Bound states of a waveguide link with two leads

· · · · A ·
· · B · C ·
· D E F G H
· I · J · ↓
← K · L · ·

The lettered columns are 5, 4, 4, 3 and 5 wide, and the rows, from the top, 3, 4, 5, 4 and 5 high. Each arrow continues its row or column to infinity. With hard walls, bound the eigenvalues λₙ of −∇² below the continuum.

Bounds are rounded outwards (lower ones down, upper ones up). Gaps and binding energies come from the printed numbers.

The leads are 5 wide, so the continuum's edge is π²/25 = 0.3947842. Hersch's method gives each shared border its own number p, and adds p∫ψ² over that border to the energy on one side and −p∫ψ² on the other, which changes nothing in total. Each piece then separates into intervals with these Robin coefficients at their ends (∞ at walls), and λ₁ is at least the lowest piece's level. The table gives each interval's two coefficients and its ground state, with rounded constants and coordinates measured within the piece, and adds up the exact levels, each rounded down.

piece | x ends: ground state | y ends: ground state | level ≥
A | (∞, ∞): sin(πx/3) | (−0.92, ∞): sinh(0.912(3−y)) | 1.096 − 0.833 = 0.263
B | (∞, ∞): sin(πx/4) | (−0.6, ∞): sinh(0.589(4−y)) | 0.616 − 0.348 = 0.268
C | (∞, ∞): sin(πx/3) | (−0.91, 0.92): sinh(0.910(4−y) + 2.6) | 1.096 − 0.829 = 0.267
D | (∞, −0.08): sin(0.253x) | (0.34, ∞): sin(0.445(5−y)) | 0.063 + 0.197 = 0.260
E | (0.08, 0): cos(0.134(4−x)) | (∞, 0.6): sin(0.491y) | 0.018 + 0.241 = 0.259
F | (0, 0.1): cos(0.148x) | (0.59, ∞): sin(0.490(5−y)) | 0.021 + 0.239 = 0.260
G | (−0.1, 0.09): cosh(0.112(3−x) + 1.1) | (∞, 0.91): sin(0.524y) | −0.013 + 0.274 = 0.261
H | (−0.09, ∞): sin(0.243(5−x)) | (0.36, ∞): sin(0.449(5−y)) | 0.059 + 0.201 = 0.260
I | (∞, ∞): sin(πx/5) | (0.09, −0.34): cosh(0.363y + 0.25) | 0.394 − 0.132 = 0.262
J | (∞, ∞): sin(πx/4) | (0.6, −0.59): sinh(0.590y + 2.4) | 0.616 − 0.348 = 0.268
K | (0.36, ∞): sin(0.449(5−x)) | (∞, −0.09): sin(0.243y) | 0.201 + 0.059 = 0.260
L | (∞, ∞): sin(πx/4) | (∞, −0.6): sinh(0.597y) | 0.616 − 0.357 = 0.259

The leads at H and K, with p = −0.36, have π²/25 − 0.36² ≥ 0.265. So λ₁ ≥ 0.259.

Cutting off a lead 1.5 widths down with a Robin wall of coefficient κ leaves a tail that costs at least its threshold minus κ². So λₙ is at least the smaller of that and the cut region's n-th level, which finite elements bound by Lehmann–Goerisch. The same functions, with tails that decay at the rate κ, give upper bounds. Binding is the edge minus the upper bound.

n | κ | lower | upper | binding/edge | gap/binding
1 | 0.2911 | 0.309973 | 0.309999 | 21.5% | 0.031%
2 | 0.2099 | 0.350677 | 0.350688 | 11.2% | 0.025%
3 | 0.1397 | 0.375232 | 0.375250 | 4.95% | 0.092%

Neumann cuts at the arrows' tails leave level 4 at or above 0.4224, so exactly three levels lie below the edge. The maps give the trial probabilities in percent (uncertified), with the sign of ψ, or ± where both signs matter.

n = 1, with 2% in the leads:
 ·  ·  · <1  ·
 ·  2  · <1  ·
13 29 29 12  7
 3  ·  2  ·  ·
 1  · <1  ·  ·

n = 2, with 14% in the leads:
  ·   ·   ·  <1   ·
  ·  <1   ·  <1   ·
−17  −6  +4 +13 +21
−13   ·  <1   ·   ·
−12   ·  <1   ·   ·

n = 3, with 34% in the leads:
  ·   ·   ·  <1   ·
  ·  −1   ·  <1   ·
 −1  −8  −3  +3 +12
 +8   ·  <1   ·   ·
+30   ·  <1   ·   ·